Choosing operators to bound an electron attachment energy: one N=N bond and one N–H σ bond of cis-diazene with its N2–N3–H4 angle at 95°

cis-diazene (H₂N₂, SMILES [H]/N=N\[H], with its heavy atoms numbered from the left), with its N2–N3–H4 angle set to 95°. Bond lengths in Å: N2–N3 1.20; N3–H4 1.04. We keep 6 electrons in 6 localized RHF/cc-pVDZ orbitals, and freeze the other 10. Filled in the mean field: 1 = σ(N2–N3), 2 = σ(N3–H4), 3 = π(N2–N3). Empty: 4 = π*(N2–N3), 5 = σ*(N3–H4), 6 = σ*(N2–N3).

Let a_p and b_p remove an up and a down electron from orbital p, and E_pq = a_p†a_q + b_p†b_q. Then H = Σ h_pq E_pq + ½ Σ (pq|rs) (E_pq E_rs − δ_qr E_ps) is defined by these rounded integrals, with h_pq = h_qp and (pq|rs) = (qp|rs) = (rs|pq). Any others are set to zero. That can drop small repulsion integrals, apart from their mean field, which we add to h. With that and the rounding, this H is only a model of the active space. Energies are in millihartree.
h11 = −4231, h22 = −3433, h33 = −3096, h44 = −2803, h55 = −2425, h66 = −2635, h12 = −259, h15 = −59, h16 = 177, h25 = −432, h26 = 126, h34 = 217, h56 = 6
(11|11) = 900, (11|22) = 507, (11|33) = 611, (11|44) = 605, (11|55) = 480, (11|66) = 790, (22|22) = 763, (22|33) = 449, (22|44) = 464, (22|55) = 671, (22|66) = 505, (33|33) = 537, (33|44) = 548, (33|55) = 422, (33|66) = 583, (44|44) = 589, (44|55) = 438, (44|66) = 608, (55|55) = 650, (55|66) = 482, (66|66) = 762
(12|12) = 22, (13|13) = 71, (14|14) = 26, (15|15) = 18, (16|16) = 180, (23|23) = 21, (24|24) = 23, (25|25) = 171, (26|26) = 24, (34|34) = 170, (35|35) = 12, (36|36) = 32, (45|45) = 16, (46|46) = 43, (56|56) = 22
(11|12) = 14, (11|15) = 13, (11|25) = 119, (11|26) = −36, (22|12) = 36, (22|15) = 27, (22|16) = −98, (22|25) = 46, (22|26) = −22, (22|34) = −119, (22|56) = −11, (33|12) = 11, (33|25) = 88, (33|26) = −21, (44|25) = 106, (44|26) = −17, (55|12) = 22, (55|15) = 18, (55|16) = −96, (55|25) = 18, (55|26) = −11, (55|34) = −108, (66|25) = 129, (66|26) = −26
(12|15) = 17, (12|16) = −9, (12|26) = −18, (12|56) = −18, (13|23) = 14, (13|24) = −15, (13|35) = 8, (13|45) = −8, (13|46) = 49, (14|36) = 28, (15|26) = −16, (15|56) = −18, (16|25) = −57, (16|26) = −8, (16|34) = 134, (23|24) = −21, (23|35) = 12, (23|45) = −15, (23|46) = 9, (24|35) = −13, (24|45) = 17, (24|46) = −10, (25|34) = −57, (26|34) = −9, (26|56) = 20, (35|45) = −13

Let E₁ be the lowest energy of this finite-basis H for 6 electrons with total spin 0 (sector 1), and E₂ that for 7 electrons with total spin 1/2 (sector 2), in the same orbitals. To bound E₂ − E₁ we need both energies from both sides. ⟨H⟩ is linear in the moments γ_pq = ⟨E_pq⟩ and Γ(pq|rs) = ⟨E_pq E_rs⟩ − δ_qr γ_ps, the spin-free one- and two-electron reduced density matrices (RDMs). As H is real, we can take the state to be real, with γ_pq = γ_qp and Γ(pq|rs) = Γ(rs|pq) = Γ(qp|sr). Minimizing ⟨H⟩ over all values of the moments that meet a chosen set of necessary conditions is a semidefinite program, and gives a lower bound (the variational 2-RDM method, or bootstrap).

Our operators are the excitations E_pq, the triplet excitations M_pq = √6 b_p†a_q, the singlet pairs S_pq = b_q a_p + b_p a_q, the triplet pairs T_pq = √6 a_q a_p, the hole pairs S† and T†, and c_p = √2 a_p and c†. The square roots only clear fractions. Averaging a state over all directions of its spin leaves γ and Γ unchanged, so we always do so, for trial states too. Then γ and Γ determine the averages of our operators' products. Normal ordering gives
⟨E_pq†E_rs⟩ = δ_pr γ_qs + Γ(qp|rs)
⟨M_pq†M_rs⟩ = 3δ_pr γ_qs − Γ(qp|rs) − 2Γ(qs|rp)
⟨S_pq†S_rs⟩ = Γ(pr|qs) + Γ(ps|qr)
For holes, add 2δ_pq w_rs + 2δ_rs w_pq − δ_ps w_rq − δ_rq w_ps to each Γ(pq|rs), where w = δ − γ.

The N-representability conditions that we impose are:
- Sum rules, two for the number of electrons and one for the total spin: in sector 1, Σ γ_pp = 6, Σ_r Γ(pq|rr) = 5γ_pq and Σ_r Γ(pr|rq) = −γ_pq, and in sector 2, Σ γ_pp = 7, Σ_r Γ(pq|rr) = 6γ_pq and Σ Γ(pq|qp) = −12.
- Box bounds: 0 ≤ γ_pp ≤ 2, 0 ≤ Γ(pp|qq) ≤ 4, and any other γ is within ±1 and Γ within ±2.
- ⟨A†A⟩ ≥ 0 for each single operator A above.
- The square O†O has ⟨O†O⟩ ≥ 0 for every real combination O of the operators in a chosen basis, so that their moment matrix ⟨A†B⟩ is positive semidefinite. It has a block for each type of operator, and the constant 1 counts as type E. Complete blocks give the P (S, T), Q (S†, T†) and G (E, M) conditions.

This H is small enough to diagonalize, so we do that first. To make a trial state for each sector, we take the main kets of its exact lowest state, and optimize and round their amplitudes. Each trial state, which we don't normalize, gives an upper bound. In its kets, pq creates the singlet pair a_p†b_q† + a_q†b_p†, pp creates a_p†b_p†, and a lone p creates a_p†.
ψ₁ = 500|11 22 33⟩ − 93|11 22 44⟩ − 49|11 33 55⟩ − 27|22 33 66⟩ − 15|16 22 34⟩ + 11|13 22 46⟩ + 10|11 44 55⟩ − 9|11 23 45⟩ + 8|22 44 66⟩ − 7|11 22 66⟩ + 6|11 25 34⟩ − 6|11 33 44⟩ − 5|12 33 56⟩ − 5|22 33 44⟩ + 4|11 26 34⟩ − 4|11 33 66⟩ − 4|12 33 55⟩ + 4|16 25 33⟩ − 3|12 33 66⟩ − 3|16 25 44⟩ + 3|33 55 66⟩ + 2|16 34 55⟩
Its energy is U₁ ≈ −13369.093, and its correlation energy, counted from its first ket, is 89. The orbitals hold 1.98, 1.98, 1.92, 0.08, 0.02 and 0.02 electrons.

ψ₂ = 200|11 22 33 4⟩ − 21|11 25 33 4⟩ − 18|11 33 55 4⟩ − 11|22 33 66 4⟩ + 9|16 22 44 3⟩ + 6|11 22 44 3⟩ − 5|11 24 33 5⟩ − 5|11 25 44 3⟩ − 3|11 22 66 4⟩ − 3|13 22 44 6⟩ + 3|15 22 33 4⟩ − 2|11 22 55 3⟩ + 2|11 23 44 5⟩ − 2|11 26 44 3⟩ − 2|11 33 46 2⟩ − 2|12 33 55 4⟩ − 2|12 33 56 4⟩ + 2|16 25 33 4⟩ − 2|22 33 55 4⟩ − |12 33 66 4⟩ − |16 25 44 3⟩ − |16 44 55 3⟩ + |25 33 66 4⟩ + |33 55 66 4⟩
Its energy is U₂ ≈ −13133.658, and its correlation energy, counted from the determinant of its most occupied natural orbitals, is 48. The orbitals hold 1.99, 1.96, 1.99, 1.01, 0.04 and 0.01 electrons. We also solve each sector with complete blocks beforehand, and use those bounds and the exact energies to decide when to stop.

Each sector's gap is its U minus its lower bound, a gain is a rise of that bound, and the window on E₂ − E₁ is the sum of the two gaps. We use one basis for both sectors. We start with the operators that come nearest to annihilating ψ₁:
Block E: all but the constant, E11, E22, E33, E41, E42, E43, E51, E52, E53, E61, E62 and E63
Block M: all but M41, M42, M43, M51, M52, M53, M61, M62 and M63
Block S: all but S11, S12, S13, S22, S23 and S33
Block S†: all but S44†, S45†, S46†, S55†, S56† and S66†
Block T: all but T12, T13 and T23
Block T†: all but T45†, T46† and T56†
Block c: c4, c5, c6
Block c†: c1†, c2†, c3†
The bounds are then −15886 and −15695.

At each step we look for single operators or groups of up to three that would rule out either sector's minimizer, and shortlist them by cheap estimates that use the trial states. We try each candidate by solving both sectors again, and keep the one that narrows the window most per operator. Those that we show or work through are picked afterwards: the winner, the best for each sector alone, and a sample that favours the better ones. We give each with the lowest eigenvalue that its block would have at each sector's minimizer. It can gain only where that is negative. Choices are made before rounding, and ties or very near ties are broken arbitrarily. Gains, losses and computed bounds follow from the rounded gaps, so a very small gain or loss shows as zero. Moments, matrix entries, weights and other diagnostics are each rounded from unrounded values, so they can disagree in the last digits, or show as zero when small. Numbers are computed in floating point unless they are called proved. Proved bounds are rounded outwards, and their differences come from the printed numbers. By the minimizer we mean the optimal moments, taken near their analytic centre if they aren't unique.

The dual solution is a certificate: it writes ⟨H⟩ as the bound plus nonnegative terms, such as weighted squares. A term's slack is its value in ψ, so the slacks add up to the gap and show where the bound, or ψ, falls short. In a tight certificate, an operator's square can therefore have a large weight only if the operator nearly annihilates ψ. A certificate's split into squares isn't unique, so squares that we quote in different places can come from different splits.

Step 1. The gaps are 2517 and 2561. We try 21 candidates, and show 8.
Sector 1. Slack in each block or other part of the certificate, leaving out any that rounds to zero: box bounds 2437, single operators 19, E 25, M 12, S 7, S† 8, T 3, T† 5, c† 1.
Sector 1. The off-diagonal moments that lower the minimizer's energy most, relative to ψ₁, are γ25 = 1 (0.00 in ψ₁; coefficient −864 in ⟨H⟩, counting every term with this moment), Γ(16|34) = −2 (−0.16 in ψ₁; coefficient 268 in ⟨H⟩) and Γ(16|22) = 2 (0.00 in ψ₁; coefficient −196 in ⟨H⟩).
The minimizer in sector 2 has Γ(26|34) = 2 (0.02 in ψ₂; coefficient −18 in ⟨H⟩), Γ(16|34) = −2 (−0.10 in ψ₂; coefficient 268 in ⟨H⟩), γ33 = 1.99, γ66 = 0.00, Γ(16|61) = 0.00, Γ(16|62) = 0.00, Γ(26|62) = 0.00 and Γ(34|43) = −1.00. For O = E43 + 0.8 E16 − 0.8 E26,
⟨O†O⟩ = [γ33 + Γ(34|43)] + 0.64[γ66 + Γ(16|61)] + 0.64[γ66 + Γ(26|62)] + 1.6Γ(16|34) − 1.6Γ(26|34) − 1.28Γ(16|62) = 0.99 + 0.00 + 0.00 − 3.20 − 3.20 + 0.00 = −5.41, against 0.81 in ψ₂.
add | eigenvalue in sector 1 | in sector 2 | gain in sector 1 | in sector 2
E43 | −3.1 | −3.5 | 1053 | 1084
E43, E52, E61 | −5.6 | −5.7 | 1967 | 1987
E52 | −2.9 | −2.6 | 751 | 749
M43 | −8.0 | −9.2 | 541 | 538
M61 | −10 | −9.4 | 632 | 593
M62 | −10 | −8.1 | 317 | 310
S22 | −5.7 | −5.3 | 417 | 382
S56† | −3.5 | −3.1 | 133 | 125
We keep E43, which moves an electron from π(N2–N3) to π*(N2–N3). The new certificate in sector 2 has E43 in the square of E16 + 0.63 E34 − 0.43 E25 + 0.38 E43 + …, with weight 350, and its cross terms with E43 supply all of the coefficient 268 of Γ(16|34) in ⟨H⟩.

Step 2. The gaps are 1464 and 1477. We try 20 candidates, and show 9.
Sector 1. Terms with most slack, taking at most one from each block: 180(2 + Γ(16|16)) has 340; 171(2 + Γ(25|25)) has 309; 114(2 − Γ(16|25)) has 222.
The minimizer in sector 1 has Γ(16|26) = 2 (0.01 in ψ₁; coefficient −16 in ⟨H⟩) and Γ(16|25) = 2 (0.05 in ψ₁; coefficient −114 in ⟨H⟩). For A = E25, B = E26 and C = E61,
⟨A†A⟩ = γ55 + Γ(25|52) = 0.01
⟨A†B⟩ = γ56 + Γ(25|62) = 0.00, ⟨B†B⟩ = γ66 + Γ(26|62) = 0.00
⟨A†C⟩ = Γ(16|25) = 2, ⟨B†C⟩ = Γ(16|26) = 2, ⟨C†C⟩ = γ11 + Γ(16|61) = 2.00
So O = A + B − C has ⟨O†O⟩ = −6.0, against 1.9 in ψ₁.
add | eigenvalue 1 | eigenvalue 2 | gain 1 | gain 2
E61 | −2.9 | −2.6 | 599 | 581
M52 | −8.2 | −7.1 | 433 | 449
M61 | −10 | −8.6 | 551 | 527
M62 | −9.4 | −7.9 | 302 | 306
S11, S22, S33 | −10 | −9.3 | 901 | 873
S12 | −5.0 | −4.8 | 162 | 158
S44† | −4.2 | −5.7 | 106 | 116
S56† | −3.5 | −3.2 | 130 | 125
S66† | −6.7 | −6.3 | 475 | 463
We keep E61, which moves an electron from σ(N2–N3) to σ*(N2–N3).

Step 3. The gaps are 865 and 896. We try 19 candidates, and show 6.
The minimizer in sector 2 has Γ(25|25) = −2 (−0.17 in ψ₂; coefficient 171 in ⟨H⟩), γ22 = 1.90, γ55 = 0.10, Γ(22|55) = 0.05 and Γ(25|52) = 0.04. For O = M25 − 0.6 M52,
⟨O†O⟩ = [3γ55 − 2Γ(22|55) − Γ(25|52)] + 0.36[3γ22 − 2Γ(22|55) − Γ(25|52)] + 3.6Γ(25|25) = 0.16 + 2.00 − 7.20 = −5.04, against 1.5 in ψ₂.
add | eigenvalue 1 | eigenvalue 2 | gain 1 | gain 2
E41 | −2.0 | −2.4 | 156 | 155
M52 | −6.9 | −6.2 | 387 | 412
M53 | −4.8 | −4.3 | 68 | 69
M61 | −3.7 | −3.6 | 148 | 140
S44† | −4.2 | −5.7 | 108 | 125
S46† | −1.4 | −1.7 | 110 | 110
We keep M52, which moves an electron from σ(N3–H4) to σ*(N3–H4) and flips its spin.

Step 4. The gaps are 478 and 484. We try 18 candidates, and show 8.
The minimizer in sector 1 has Γ(14|36) = −2 (0.02 in ψ₁; coefficient 56 in ⟨H⟩), γ11 = 1.97, γ44 = 0.15, Γ(11|66) = 0.01, Γ(16|34) = −0.15, Γ(16|61) = 0.01, Γ(33|44) = 0.03 and Γ(34|43) = 0.03. For O = M34 − 0.5 M61,
⟨O†O⟩ = [3γ44 − 2Γ(33|44) − Γ(34|43)] + 0.25[3γ11 − 2Γ(11|66) − Γ(16|61)] + [2Γ(14|36) + Γ(16|34)] = 0.36 + 1.47 − 4.15 = −2.32, against 1.6 in ψ₁.
add | eigenvalue 1 | eigenvalue 2 | gain 1 | gain 2
E63 | −2.1 | −2.0 | 166 | 164
M42 | −4.0 | −4.8 | 52 | 49
M61 | −2.1 | −2.0 | 97 | 90
M63 | −4.2 | −4.1 | 144 | 123
S11, S22, S33 | −7.3 | −7.1 | 296 | 266
S13 | −1.4 | −1.3 | 103 | 97
S33 | −4.3 | −4.1 | 101 | 84
S44†, S55†, S66† | −7.3 | −7.8 | 297 | 315
We keep E63, which moves an electron from π(N2–N3) to σ*(N2–N3).

Step 5. The gaps are 312 and 320. We try 14 candidates, and show 10.
Sector 1. Slack by part: box bounds 205, E 50, M 44, S 4, S† 7, T 1, T† 1.
Sector 1. Terms with most slack: 26(2 + Γ(14|14)) has 51; 24(2 + Γ(26|26)) has 48; 23(2 + Γ(24|24)) has 45.
Sector 1. Off the diagonal, the energy is lowered most by Γ(25|25) = −0.51 (−0.19 in ψ₁; coefficient 171 in ⟨H⟩), Γ(14|14) = −2 (−0.02 in ψ₁; coefficient 26 in ⟨H⟩), Γ(26|26) = −2 (−0.02 in ψ₁; coefficient 24 in ⟨H⟩) and Γ(24|24) = −2 (−0.02 in ψ₁; coefficient 23 in ⟨H⟩).
The minimizer in sector 2 has Γ(14|14) = −2 (0.00 in ψ₂; coefficient 26 in ⟨H⟩). For A = S11† and B = S44†,
⟨A†A⟩ = 4 − 4γ11 + 2Γ(11|11) = 0.00
⟨A†B⟩ = 2Γ(14|14) = −4, ⟨B†B⟩ = 4 − 4γ44 + 2Γ(44|44) = 0
So O = A + B has ⟨O†O⟩ = −8.0, against 0.01 in ψ₂.
add | eigenvalue 1 | eigenvalue 2 | gain 1 | gain 2
E41 | −1.3 | −1.6 | 55 | 54
E62 | −1.3 | −1.3 | 46 | 46
M41 | −3.8 | −4.8 | 51 | 50
M42 | −4.0 | −4.8 | 52 | 49
M51 | −3.9 | −4.0 | 44 | 40
S11 | −4.1 | −4.0 | 86 | 83
S22 | −4.3 | −4.3 | 115 | 94
S44† | −4.3 | −5.7 | 113 | 130
S55† | −4.3 | −4.3 | 78 | 82
S66† | −2.5 | −2.6 | 53 | 55
We keep S44†, which puts a singlet pair into π*(N2–N3).

Step 6. The gaps are 199.4 and 190.3. We try 17 candidates, and show 5.
Sector 1. Slack by part: box bounds 107, E 46, M 33, S 5, S† 6, T 1, T† 1.
Sector 1. Terms with most slack: 24(2 + Γ(26|26)) has 48; 18(2 + Γ(15|15)) has 36; the square of E16 − 0.59 E25 + 0.49 E34 + 0.29 E43 + … with weight 309 has 30.
Sector 2. Slack by part: box bounds 108, E 50, M 23, S 2, S† 5, T† 2.
The minimizer in sector 1 has Γ(15|15) = −2 (0.00 in ψ₁; coefficient 18 in ⟨H⟩), γ11 = 1.96, γ55 = 0.11, Γ(11|11) = 1.92 and Γ(55|55) = 0.00. For O = S11† + 0.6 S55†,
⟨O†O⟩ = [4 − 4γ11 + 2Γ(11|11)] + 0.36[4 − 4γ55 + 2Γ(55|55)] + 2.4Γ(15|15) = 0.00 + 1.28 − 4.80 = −3.52, against 1.4 in ψ₁.
add | eigenvalue 1 | eigenvalue 2 | gain 1 | gain 2
E51 | −1.3 | −1.3 | 36.2 | 34.2
E62 | −1.3 | −1.3 | 46.8 | 46.0
S11 | −2.5 | −2.5 | 37.0 | 36.4
S22 | −2.7 | −2.7 | 66.6 | 50.2
S55† | −4.2 | −4.2 | 70.8 | 71.7
We keep S55†, which puts a singlet pair into σ*(N3–H4).

Step 7. The gaps are 128.6 and 118.6. We try 20 candidates, and show 6.
Sector 2. Off the diagonal, the energy is lowered most by Γ(26|26) = −2 (0.00 in ψ₂; coefficient 24 in ⟨H⟩), Γ(16|22) = 0.18 (0.00 in ψ₂; coefficient −196 in ⟨H⟩) and Γ(16|25) = 0.33 (0.06 in ψ₂; coefficient −114 in ⟨H⟩).
The minimizer in sector 1 has Γ(26|26) = −2 (−0.02 in ψ₁; coefficient 24 in ⟨H⟩), Γ(22|22) = 1.89 and Γ(66|66) = 0.00. For O = S66 + 0.6 S22,
⟨O†O⟩ = 2Γ(66|66) + 0.72Γ(22|22) + 2.4Γ(26|26) = 0.00 + 1.36 − 4.80 = −3.44, against 1.4 in ψ₁.
add | eigenvalue 1 | eigenvalue 2 | gain 1 | gain 2
E22 | −0.016 | −0.13 | 1.9 | 10.8
M61 | −0.15 | −0.17 | 6.7 | 8.8
M62 | −3.8 | −3.8 | 49.5 | 51.2
S22 | −2.6 | −2.6 | 59.8 | 53.0
S45† | −0.20 | −0.074 | 10.3 | 3.2
S66† | −2.5 | −2.5 | 53.9 | 51.6
We keep S22, which takes a singlet pair from σ(N3–H4). To see why S55 and S22 go together, note that S55|11 33 55⟩ = S22|11 22 33⟩. These kets have amplitudes −49 and 500 in ψ₁, so they cancel in S55 + 0.098 S22. Its square averages to 0.00057 in ψ₁, against 0.039 for S55 alone. The new certificate in sector 1 has S22 in the square of S55 − 0.43 S25 + 0.31 S66 + 0.18 S22 + …, with weight 110, and its cross terms with S22 supply all of the coefficient 24 of Γ(26|26) in ⟨H⟩.

Step 8. The gaps are 68.8 and 65.6. We try 23 candidates, and show 10.
Sector 1. Terms with most slack: the square of E16 − 0.65 E25 + 0.5 E34 + 0.28 E43 + … with weight 311 has 26; the square of M16 − 0.95 M25 − 0.85 M66 − 0.84 M33 + … with weight 23 has 13.
Sector 1. Off the diagonal, the energy is lowered most by Γ(16|22) = 0.19 (0.00 in ψ₁; coefficient −196 in ⟨H⟩), Γ(16|25) = 0.30 (0.05 in ψ₁; coefficient −114 in ⟨H⟩), Γ(16|16) = −0.26 (−0.11 in ψ₁; coefficient 180 in ⟨H⟩) and Γ(25|25) = −0.32 (−0.19 in ψ₁; coefficient 171 in ⟨H⟩).
The minimizer in sector 1 has Γ(24|35) = 0.38 (0.01 in ψ₁; coefficient −26 in ⟨H⟩), Γ(25|34) = 0.24 (0.08 in ψ₁; coefficient −114 in ⟨H⟩), Γ(22|33) = 3.65, Γ(23|32) = −1.81, Γ(44|55) = 0.04 and Γ(45|54) = 0.00. For O = S45 − 0.3 S23,
⟨O†O⟩ = [Γ(44|55) + Γ(45|54)] + 0.09[Γ(22|33) + Γ(23|32)] − 0.6[Γ(24|35) + Γ(25|34)] = 0.040 + 0.166 − 0.372 = −0.166, against 0.12 in ψ₁.
add | eigenvalue 1 | eigenvalue 2 | gain 1 | gain 2
E22 | −0.013 | −0.11 | 1.3 | 7.2
E41 | −0.035 | −0.086 | 4.3 | 6.1
E42 | −0.072 | −0.030 | 2.1 | 1.2
E52 | −0.10 | −0.11 | 20.1 | 21.5
E53 | −0.073 | −0.0037 | 1.6 | 0.1
M61 | −0.16 | −0.17 | 7.3 | 9.6
M63 | −0.063 | −0.062 | 2.5 | 1.0
S13 | −0.073 | −0.094 | 3.1 | 4.6
S23 | −0.16 | −0.019 | 3.8 | 0.6
S45† | −0.17 | −0.044 | 6.0 | 2.3
We keep E52, which moves an electron from σ(N3–H4) to σ*(N3–H4).

Step 9. The gaps are 48.7 and 44.1. We try 20 candidates, and show 10.
Sector 1. Terms with most slack: the square of M16 − 0.88 M25 + 0.8 M34 − 0.79 M66 + … with weight 27 has 12; the square of E16 + 0.4 E34 − 0.21 E25 + 0.2 E43 + … with weight 525 has 10.
Sector 2. Slack by part: E 27.0, M 4.8, S 4.0, S† 6.2, T 0.3, T† 1.8.
The minimizer in sector 1 has Γ(16|16) = −0.27 (−0.11 in ψ₁; coefficient 180 in ⟨H⟩), γ11 = 1.97, γ66 = 0.033, Γ(11|66) = 0.025 and Γ(16|61) = 0.02. For O = M16 − 0.1 M61,
⟨O†O⟩ = [3γ66 − 2Γ(11|66) − Γ(16|61)] + 0.01[3γ11 − 2Γ(11|66) − Γ(16|61)] + 0.6Γ(16|16) = 0.029 + 0.058 − 0.162 = −0.075, against 0.016 in ψ₁.
add | eigenvalue 1 | eigenvalue 2 | gain 1 | gain 2
E11 | −0.0037 | −0.054 | 0.4 | 3.3
E22 | −0.0069 | −0.082 | 0.8 | 5.5
E41 | −0.031 | −0.077 | 3.3 | 5.5
E53 | −0.14 | −0.014 | 4.0 | 0.3
M43 | −0.56 | −0.20 | 18.0 | 7.5
M61 | −0.18 | −0.18 | 9.3 | 11.6
M63 | −0.067 | −0.045 | 2.5 | 0.6
S45† | −0.19 | −0.058 | 7.2 | 2.0
S46† | −0.10 | −0.18 | 6.2 | 8.6
S66† | −0.094 | −0.082 | 8.8 | 7.1
We keep M43, which moves an electron from π(N2–N3) to π*(N2–N3) and flips its spin. Note that M34|11 22 44⟩ = −M43|11 22 33⟩. These kets have amplitudes −93 and 500 in ψ₁, so they cancel in M34 − 0.19 M43. Its square averages to 0.0054 in ψ₁, against 0.20 for M34 alone. The new certificate in sector 1 has M43 in the square of M16 + 0.61 M34 − 0.56 M66 − 0.17 M43 + …, with weight 58, and its cross terms with M43 supply 40 of the coefficient 56 of Γ(14|36) in ⟨H⟩.

Step 10. The gaps are 30.7 and 36.6. We try 25 candidates, and show 6.
Sector 1. Terms with most slack: the square of E16 + 0.32 E34 − 0.17 E25 + 0.16 E61 + … with weight 558 has 8; the square of M16 + 0.51 M34 − 0.51 M33 − 0.49 M66 + … with weight 65 has 4.0.
The minimizer in sector 1 has Γ(16|16) = −0.27 (−0.11 in ψ₁; coefficient 180 in ⟨H⟩), γ11 = 1.97, γ66 = 0.033, Γ(11|66) = 0.021 and Γ(16|61) = 0.015. For O = M16 − 0.1 M61,
⟨O†O⟩ = [3γ66 − 2Γ(11|66) − Γ(16|61)] + 0.01[3γ11 − 2Γ(11|66) − Γ(16|61)] + 0.6Γ(16|16) = 0.042 + 0.059 − 0.162 = −0.061, against 0.016 in ψ₁.
add | eigenvalue 1 | eigenvalue 2 | gain 1 | gain 2
E11, E22 | −0.050 | −0.084 | 7.4 | 11.6
M61 | −0.14 | −0.11 | 8.2 | 7.9
M63 | −0.052 | −0.063 | 1.8 | 1.2
S12 | −0.030 | −0.0085 | 1.0 | 0.1
S45† | −0.010 | −0.035 | 0.4 | 1.5
S46† | −0.015 | −0.040 | 0.7 | 3.1
We keep M61, which moves an electron from σ(N2–N3) to σ*(N2–N3) and flips its spin. Note that M16|22 33 66⟩ = −M61|11 22 33⟩. These kets have amplitudes −27 and 500 in ψ₁, so they cancel in M16 − 0.054 M61. Its square averages to 0.0038 in ψ₁, against 0.022 for M16 alone.

Step 11. The gaps are 22.49 and 28.70. We try 23 candidates, and show 7.
Sector 1. Slack by part: E 9.4, M 6.4, S 2.5, S† 2.7, T 0.6, T† 0.9.
The minimizer in sector 1 has Γ(11|11) = 1.952 (1.976 in ψ₁) and Γ(16|16) = −0.18 (−0.11 in ψ₁; coefficient 180 in ⟨H⟩). For A = S11† and B = S66†,
⟨A†A⟩ = 4 − 4γ11 + 2Γ(11|11) = 0.009
⟨A†B⟩ = 2Γ(16|16) = −0.37, ⟨B†B⟩ = 4 − 4γ66 + 2Γ(66|66) = 3.89
So O = A + 0.1B has ⟨O†O⟩ = −0.026, against 0.0086 in ψ₁.
add | eigenvalue 1 | eigenvalue 2 | gain 1 | gain 2
1 | −0.00095 | −0.029 | 0.04 | 2.86
E11, E22 | −0.043 | −0.059 | 6.95 | 11.22
E22, E33 | −0.041 | −0.062 | 5.20 | 7.68
S11 | −0.037 | −0.024 | 2.23 | 0.89
S33 | −0.11 | −0.051 | 3.37 | 1.91
S66† | −0.076 | −0.087 | 4.50 | 5.16
T46† | −0.0035 | −0.0091 | 0.07 | 0.55
We keep S66†, which puts a singlet pair into σ*(N2–N3). Note that S11†|22 33 66 4⟩ = S66†|11 22 33 4⟩. These kets have amplitudes −11 and 200 in ψ₂, so they cancel in S11† + 0.055 S66†. Its square averages to 0.00044 in ψ₂, against 0.012 for S11† alone. The new certificate in sector 2 has S66† in the square of S11† + 0.63 S33† + 0.4 S22† + 0.11 S66† + …, with weight 63, and its cross terms with S66† supply 18 of the coefficient 32 of Γ(36|36) in ⟨H⟩.

Step 12. The gaps are 17.99 and 23.54. We try 26 candidates, and show 6.
Sector 1. Terms with most slack: the square of E16 + 0.61 E34 − 0.29 E25 + 0.24 E43 + … with weight 374 has 2.4; the square of M24 + 0.6 M14 + 0.54 M23 − 0.29 M13 + … with weight 30 has 1.2.
Sector 1. Off the diagonal, the energy is lowered most by γ34 = −0.028 (0.000 in ψ₁; coefficient 434 in ⟨H⟩), Γ(25|25) = −0.24 (−0.19 in ψ₁; coefficient 171 in ⟨H⟩), Γ(16|34) = −0.189 (−0.159 in ψ₁; coefficient 268 in ⟨H⟩) and Γ(16|16) = −0.14 (−0.11 in ψ₁; coefficient 180 in ⟨H⟩).
Sector 2. Terms with most slack: the square of E16 + 0.4 E34 − 0.29 E25 + 0.18 E43 + … with weight 513 has 4.1; the square of M16 − 0.36 M25 + 0.3 M34 + 0.29 M55 + … with weight 81 has 2.8.
The minimizer in sector 2 has Γ(11|33) = 3.92 (3.96 in ψ₂) and Γ(14|36) = −0.05 (0.03 in ψ₂; coefficient 56 in ⟨H⟩). For A = S13† and B = S46†,
⟨A†A⟩ = 2 − γ11 − γ33 + Γ(11|33) + Γ(13|31) = 0.003
⟨A†B⟩ = Γ(14|36) + Γ(16|34) = −0.19, ⟨B†B⟩ = 2 − γ44 − γ66 + Γ(44|66) + Γ(46|64) = 0.97
So O = A + 0.2B has ⟨O†O⟩ = −0.034, against 0.016 in ψ₂.
add | eigenvalue 1 | eigenvalue 2 | gain 1 | gain 2
E11 | −0.0018 | −0.038 | 0.08 | 2.55
E11, E22 | −0.034 | −0.060 | 6.05 | 9.49
E22, E33 | −0.037 | −0.060 | 5.11 | 6.47
S11, S33 | −0.092 | −0.032 | 2.90 | 1.28
S33 | −0.079 | −0.021 | 1.89 | 0.83
S46† | −0.013 | −0.036 | 0.90 | 2.62
We keep E11 and E22. The sum E11 + E66 counts the electrons in σ(N2–N3) and σ*(N2–N3) together, and that number fluctuates much less than its parts: its variance is 0.0023 in ψ₂, against 0.020 for E11 alone. The new certificate in sector 2 has E11 in the square of E16 + 0.99 E66 + 0.99 E11 − 0.96 E55 + …, with weight 82.

Step 13. The gaps are 11.94 and 14.05. We try 21 candidates, and show 8.
Sector 1. Terms with most slack: the square of E16 + 0.62 E34 − 0.26 E25 + 0.23 E43 + … with weight 374 has 1.6; the square of S33† + 0.85 S11† + 0.69 S22† + 0.38 S25† + … with weight 38 has 0.9.
Sector 1. Off the diagonal, the energy is lowered most by Γ(16|34) = −0.187 (−0.159 in ψ₁; coefficient 268 in ⟨H⟩), γ34 = −0.010 (0.000 in ψ₁; coefficient 434 in ⟨H⟩), Γ(11|25) = −0.017 (0.000 in ψ₁; coefficient 238 in ⟨H⟩) and Γ(25|25) = −0.217 (−0.194 in ψ₁; coefficient 171 in ⟨H⟩).
The minimizer in sector 1 has Γ(46|46) = −0.011 (0.006 in ψ₁; coefficient 43 in ⟨H⟩), Γ(36|36) = −0.11 (−0.03 in ψ₁; coefficient 32 in ⟨H⟩), Γ(33|33) = 1.90, Γ(34|34) = −0.37, Γ(44|44) = 0.070 and Γ(66|66) = 0.004. For O = S44 + S66 + 0.2 S33,
⟨O†O⟩ = 2Γ(44|44) + 2Γ(66|66) + 0.08Γ(33|33) + 4Γ(46|46) + 0.8Γ(34|34) + 0.8Γ(36|36) = 0.140 + 0.008 + 0.152 − 0.044 − 0.296 − 0.088 = −0.128, against 0.018 in ψ₁.
add | eigenvalue 1 | eigenvalue 2 | gain 1 | gain 2
1 | −0.0044 | −0.0011 | 2.27 | 0.25
E33 | −0.026 | −0.0037 | 2.27 | 0.25
E51 | −0.0016 | −0.0053 | 0.28 | 0.19
M63 | −0.037 | −0.017 | 1.26 | 0.17
S33 | −0.080 | −0.0088 | 2.74 | 0.29
S45† | −0.0047 | −0.013 | 0.07 | 0.26
S46† | −0.010 | −0.030 | 0.48 | 2.13
T46† | −0.0049 | −0.00052 | 0.15 | 0.00
We keep S33, which takes a singlet pair from π(N2–N3). Note that S44|11 22 44⟩ = S33|11 22 33⟩. These kets have amplitudes −93 and 500 in ψ₁, so they cancel in S44 + 0.19 S33. Its square averages to 0.0014 in ψ₁, against 0.13 for S44 alone. The new certificate in sector 1 has S33 in the square of S44 + 0.63 S66 + 0.52 S34 + 0.2 S33 + …, with weight 35, and its cross terms with S33 supply 29 of the coefficient 170 of Γ(34|34) in ⟨H⟩.

Step 14. The gaps are 9.20 and 13.76. We try 19 candidates, and show 6.
Sector 1. Slack by part: E 4.5, M 1.3, S 1.4, S† 0.8, T 0.9, T† 0.3.
Sector 2. Terms with most slack: the square of M16 − 0.48 M25 + 0.24 M11 + 0.24 M66 + … with weight 111 has 2.0; the square of E16 − 0.34 E25 + 0.34 E34 + 0.17 E43 + … with weight 573 has 1.7.
Sector 2. Off the diagonal, the energy is lowered most by Γ(16|34) = −0.136 (−0.104 in ψ₂; coefficient 268 in ⟨H⟩), γ16 = −0.013 (−0.001 in ψ₂; coefficient 354 in ⟨H⟩) and Γ(14|36) = −0.03 (0.03 in ψ₂; coefficient 56 in ⟨H⟩).
The minimizer in sector 2 has Γ(14|35) = −0.06 (0.00 in ψ₂; coefficient 0 in ⟨H⟩) and Γ(11|33) = 3.940 (3.960 in ψ₂). For A = S13†, B = S23† and C = S45†,
⟨A†A⟩ = 2 − γ11 − γ33 + Γ(11|33) + Γ(13|31) = 0.003
⟨A†B⟩ = −γ12 + Γ(12|33) + Γ(13|32) = −0.002, ⟨B†B⟩ = 2 − γ22 − γ33 + Γ(22|33) + Γ(23|32) = 0.008
⟨A†C⟩ = Γ(14|35) + Γ(15|34) = −0.080, ⟨B†C⟩ = Γ(24|35) + Γ(25|34) = 0.107, ⟨C†C⟩ = 2 − γ44 − γ55 + Γ(44|55) + Γ(45|54) = 0.98
So O = A − B + 0.2C has ⟨O†O⟩ = −0.021, against 0.031 in ψ₂.
add | eigenvalue 1 | eigenvalue 2 | gain 1 | gain 2
E33 | −0.015 | −0.0042 | 1.28 | 0.23
M42 | −0.0089 | −0.0028 | 0.03 | 0.01
S11 | −0.012 | −0.014 | 0.47 | 0.44
S12 | −0.010 | −0.0083 | 0.26 | 0.28
S45† | −0.0071 | −0.013 | 0.05 | 0.25
S46† | −0.011 | −0.030 | 0.24 | 2.09
We keep S46†, which puts a singlet pair into π*(N2–N3) and σ*(N2–N3).

Step 15. The gaps are 8.96 and 11.67. We try 21 candidates, and show 8.
The minimizer in sector 1 has γ55 = 0.028 (0.023 in ψ₁). For A = E22, B = E55 and C = 1,
⟨A†A⟩ = γ22 + Γ(22|22) = 3.9388
⟨A†B⟩ = Γ(22|55) = 0.00321, ⟨B†B⟩ = γ55 + Γ(55|55) = 0.0518
⟨A†C⟩ = γ22 = 1.97135, ⟨B†C⟩ = γ55 = 0.02827, ⟨C†C⟩ = 1
So O = A + B − 2C has ⟨O†O⟩ = −0.0015, against 0.0012 in ψ₁.
add | eigenvalue 1 | eigenvalue 2 | gain 1 | gain 2
1 | −0.0021 | −0.0012 | 1.18 | 0.42
E33 | −0.014 | −0.0053 | 1.18 | 0.42
E42 | −0.0035 | −0.017 | 0.12 | 1.02
M41, M42 | −0.0078 | −0.018 | 0.06 | 0.29
S11, S12 | −0.019 | −0.018 | 0.74 | 0.74
S23 | −0.0034 | −0.0054 | 0.03 | 0.14
S56† | −0.0030 | −0.0030 | 0.09 | 0.09
T45† | 0 | −0.0050 | 0.00 | 0.06
We keep the constant.

Step 16. The gaps are 7.78 and 11.25. We try 21 candidates, and show 8.
The minimizer in sector 2 has Γ(24|35) = 0.03 (−0.01 in ψ₂; coefficient −26 in ⟨H⟩) and Γ(25|34) = 0.087 (0.058 in ψ₂; coefficient −114 in ⟨H⟩). For A = S23† and B = S45†,
⟨A†A⟩ = 2 − γ22 − γ33 + Γ(22|33) + Γ(23|32) = 0.004
⟨A†B⟩ = Γ(24|35) + Γ(25|34) = 0.114, ⟨B†B⟩ = 2 − γ44 − γ55 + Γ(44|55) + Γ(45|54) = 0.98
So O = A − 0.1B has ⟨O†O⟩ = −0.0090, against 0.0033 in ψ₂.
add | eigenvalue 1 | eigenvalue 2 | gain 1 | gain 2
E42 | −0.0040 | −0.015 | 0.14 | 0.80
E62 | −0.0034 | −0.0053 | 0.68 | 0.54
M51, M62 | −0.011 | −0.014 | 0.34 | 0.47
M63 | −0.0032 | −0.0021 | 0.03 | 0.04
S11 | −0.013 | −0.012 | 0.54 | 0.59
S11, S12 | −0.020 | −0.019 | 0.85 | 0.84
S45† | −0.0061 | −0.017 | 0.07 | 0.34
S56† | −0.0039 | −0.0029 | 0.09 | 0.05
We keep E62, which moves an electron from σ(N3–H4) to σ*(N2–N3).

Step 17. The gaps are 7.10 and 10.71. We try 20 candidates, and show 7.
The minimizer in sector 2 has Γ(24|45) = 0.00 (0.04 in ψ₂; coefficient 34 in ⟨H⟩) and Γ(23|45) = 0.007 (0.002 in ψ₂; coefficient −30 in ⟨H⟩). For A = E32, B = E45 and C = E42,
⟨A†A⟩ = γ22 + Γ(23|32) = 0.009
⟨A†B⟩ = Γ(23|45) = 0.007, ⟨B†B⟩ = γ55 + Γ(45|54) = 0.033
⟨A†C⟩ = Γ(23|42) = 0.044, ⟨B†C⟩ = γ25 + Γ(24|45) = −0.164, ⟨C†C⟩ = γ22 + Γ(24|42) = 0.96
So O = A − B − 0.2C has ⟨O†O⟩ = −0.017, against 0.0089 in ψ₂.
add | eigenvalue 1 | eigenvalue 2 | gain 1 | gain 2
E42 | −0.0048 | −0.016 | 0.21 | 1.07
M42 | −0.0063 | −0.0070 | 0.03 | 0.16
M51 | −0.0061 | −0.010 | 0.15 | 0.24
S11 | −0.014 | −0.013 | 0.57 | 0.57
S56† | −0.0032 | −0.0086 | 0.05 | 0.08
T13, T23 | −0.000052 | 0.0009 | 0.00 | 0.00
T45† | 0 | −0.0063 | 0.00 | 0.07
We keep E42, which moves an electron from σ(N3–H4) to π*(N2–N3).

Step 18. The gaps are 6.89 and 9.64. We try 22 candidates, and show 6.
The minimizer in sector 1 has Γ(36|36) = −0.061 (−0.027 in ψ₁; coefficient 32 in ⟨H⟩), Γ(16|16) = −0.125 (−0.109 in ψ₁; coefficient 180 in ⟨H⟩), Γ(11|11) = 1.97, Γ(13|13) = 0.00, Γ(33|33) = 1.91 and Γ(66|66) = 0.0086. For O = S66 + 0.06 S11 + 0.03 S33,
⟨O†O⟩ = 2Γ(66|66) + 0.0072Γ(11|11) + 0.0018Γ(33|33) + 0.24Γ(16|16) + 0.12Γ(36|36) + 0.0072Γ(13|13) = 0.0172 + 0.0142 + 0.0034 − 0.0300 − 0.0073 + 0.0000 = −0.0025, against 0.0018 in ψ₁.
add | eigenvalue 1 | eigenvalue 2 | gain 1 | gain 2
E41 | −0.00036 | −0.0023 | 0.01 | 0.14
M41 | −0.0081 | −0.0048 | 0.05 | 0.12
M42 | −0.0018 | −0.0061 | 0.00 | 0.10
M63 | −0.0025 | −0.0036 | 0.01 | 0.05
S11 | −0.014 | −0.012 | 0.60 | 0.51
S12 | −0.0046 | −0.0044 | 0.09 | 0.09
We keep S11, which takes a singlet pair from σ(N2–N3).

With 19 operators added, the gaps are 6.29 and 9.13. We stop here, because little is left to gain in this way. Complete blocks would leave 5.70 and 7.75. This is what each of the earlier choices is now worth:
operators | loss in sector 1 if removed | in sector 2
E43 | 98.5 | 37.7
E61 | 22.09 | 16.51
M52 | 4.27 | 2.55
E63 | 0.15 | 0.30
S44† | 3.62 | 21.4
S55† | 1.30 | 1.86
S22 | 0.98 | 0.48
E52 | 24.1 | 20.47
M43 | 6.33 | 0.82
M61 | 3.33 | 1.66
S66† | 1.28 | 1.55
E11, E22 | 7.19 | 5.57
S33 | 1.99 | 0.44
S46† | 0.13 | 1.75
1 | 1.42 | 0.20
E62 | 0.74 | 0.82
E42 | 0.24 | 1.01

The sum-of-squares certificate for the conditions that we chose, rounded to rational numbers and verified in exact arithmetic, proves E₁ ≥ −13375.39. These are some of its main squares:
weight | operator | slack
639 | E16 + 0.25 E34 + 0.14 E43 + 0.22 + … | 0.5
379 | E25 − 0.25 E55 − 0.22 E22 + 0.27 + … | 0.4
192 | E22 + 0.96 E55 − 0.56 E34 − 1.93 + … | 0.4
127 | E34 + 0.26 E12 − 0.23 E11 + 0.46 + … | 0.4
Since E16 puts an electron into the nearly full σ(N2–N3), it nearly annihilates ψ₁, and its square averages to only 0.020 there.

The sum-of-squares certificate for the conditions that we chose, rounded to rational numbers and verified in exact arithmetic, proves E₂ ≥ −13142.80. These are some of its main squares:
weight | operator | slack
699 | E16 + 0.24 E34 + 0.13 E43 − 0.13 E22 + … | 0.9
372 | E25 − 0.26 E55 − 0.14 E34 + 0.14 + … | 0.5
152 | E11 + 0.89 E66 − 0.52 E12 − 1.74 + … | 0.4
74 | M25 − 0.22 M34 − 0.16 M26 − 0.12 M52 + … | 0.5

With the trial states, we have proved −13375.39 ≤ E₁ ≤ −13369.09 and −13142.80 ≤ E₂ ≤ −13133.65, and so 226.29 ≤ E₂ − E₁ ≤ 241.74. In particular, sector 1 is the lower. This holds for this rounded H, and is not a bound for the real molecule. Our earlier diagonalization gave E₂ − E₁ ≈ 235.20.